38 particles with the Coulomb repulsion 1/r in a periodic 2D cell

38 identical classical particles lie in a periodic cell of area 38, which is a square. They and their images interact by v(r) = 1/r, in a uniform neutralizing background. Enclose e₀, the least value of the energy per particle e.

Bounds, including those on the frustration, are rounded outwards (lower ones down, upper ones up) after allowing for numerical error, which can move even a round value. Gaps come from the printed bounds.

The edges are 6.164, 6.164, and the wave exp(2πik·x) with indices (n₁ n₂) has k² = q/38, where q = n₁² + n₂². Take Ewald's split v = s + w with s = erfc(√π r)/r, and let a hat denote the Fourier transform. Then e = b + ½ Σ s(r) + ½ Σ m ŵ(k). The first sum is over a particle's partners and images, averaged over particles, and the second over k ≠ 0, with m = |Σ exp(2πik·x)|²/1444. The constant is b = [−ŝ(0) − w(0)]/2 = −2. Both sums are nonnegative, so e₀ ≥ −2.0001.

A Bravais lattice fits if its reciprocal basis has integer indices with determinant ±38. The best found are:
basis | q | first three r (partners) | ½ Σ s | ½ Σ m ŵ | e, at most
(2 −6) (5 4) | 40, 41 | 1.026 (2), 1.039 (2), 1.181 (2) | 0.02136 | 0.02136 | −1.95728
(1 6) (6 −2) | 37, 40 | 0.987 (2), 1.026 (2), 1.308 (2) | 0.02431 | 0.02431 | −1.95138
(5 −3) (1 7) | 34, 50 | 0.946 (2), 1.147 (2), 1.17 (2) | 0.0251605 | 0.0251605 | −1.94967
(5 2) (4 −6) | 29, 52 | 0.874 (2), 1.17 (2), 1.308 (2) | 0.0364 | 0.0364 | −1.9272
None of 304 numerical descents beats the first.

Following Delsarte and Yudin, move a function g(x) = Σ g_k cos(2πk·x)/38 from the first sum to the second. Both stay nonnegative if g lies below s summed over images and g_k ≥ −ŵ(k), and the bound rises by [g₀ − g(0)]/2. Linear programs find g, and Taylor bounds on boxes prove the inequality. Gaps are relative to the 0.0427 between b and the upper bound. Unused waves have g_k = 0, so their ½ Σ m ŵ is dropped, which is listed for the best trial on the same scale. The relaxed (dual) optimum can give an unused wave an impossible m ≤ −0.002, and the first with k² < 5.5 is named.
q up to | waves | lower bound | gap | dropped | violated | seconds
10 | 36 | −1.9975 | 94% | 50% | m(3 2) = −0.54 | 0.09
25 | 80 | −1.9845 | 64% | 50% | m(5 1) = −0.29 | 0.2
41 | 136 | −1.9776 | 48% | 6.1% | m(7 3) = −0.0083 | 0.4
85 | 276 | −1.96000 | 6.4% | under 0.1% | m(8 5) = −0.048 | 0.5
125 | 400 | −1.95961 | 5.5% | under 0.1% | m(8 8) = −0.046 | 1.0
185 | 592 | −1.95956 | 5.3% | under 0.1% | m(13 5) = −0.0021 | 0.96
So −1.95956 ≤ e₀ ≤ −1.95728.

Some waves of the best certificate, with m averaged over those related by symmetry (uncertified; 0 means zero within the solvers' tolerance):
indices | number | q | k | ŵ | ŵ + g_k | m, relaxed | m, trial
(1 0) | 4 | 1 | 0.162 | 4.22 | 4.25 | 0 | 0
(1 1) | 4 | 2 | 0.229 | 2.46 | 2.49 | 0 | 0
(2 0) | 4 | 4 | 0.324 | 1.28 | 1.30 | 0 | 0
(4 3) | 8 | 25 | 0.811 | 0.0518 | 0.0281 | 0 | 0
(5 0) | 4 | 25 | 0.811 | 0.0518 | 0.0289 | 0 | 0
(5 1) | 8 | 26 | 0.827 | 0.0461 | 0.0241 | 0 | 0
(5 2) | 8 | 29 | 0.874 | 0.0327 | 0.0129 | 0 | 0
(4 4) | 4 | 32 | 0.918 | 0.0234 | 0.00611 | 0 | 0
(5 3) | 8 | 34 | 0.946 | 0.0188 | 0.0034 | 0 | 0
(6 0) | 4 | 36 | 0.973 | 0.0151 | 0.00072 | 0 | 0
(6 1) | 8 | 37 | 0.987 | 0.0136 | 0.00040 | 0 | 0
(6 2) | 8 | 40 | 1.026 | 0.00986 | 0 | 0.12 | 0.25
(5 4) | 8 | 41 | 1.039 | 0.00888 | 0 | 0.21 | 0.25
(6 3) | 8 | 45 | 1.088 | 0.00586 | 0 | 0.19 | 0
(7 0) | 4 | 49 | 1.136 | 0.00389 | 0 | 0.25 | 0
(5 5) | 4 | 50 | 1.147 | 0.00352 | 0 | 0.023 | 0
(7 1) | 8 | 50 | 1.147 | 0.00352 | 0 | 0.099 | 0
(6 4) | 8 | 52 | 1.170 | 0.00288 | 0.00033 | 0 | 0
(7 2) | 8 | 53 | 1.181 | 0.00260 | 0.00055 | 0 | 0.25
(7 3) | 8 | 58 | 1.235 | 0.00158 | 0.0013 | 0 | 0
Over all waves, and from unrounded values, the trial's ½ Σ (ŵ + g_k) m is 32% of the gap, with 24% from (7 2), and its pairs' s − g is the rest.

The infinite triangular crystal has e = −1.960516. This cell provably frustrates it, by between 0.00095 and 0.0033 per particle.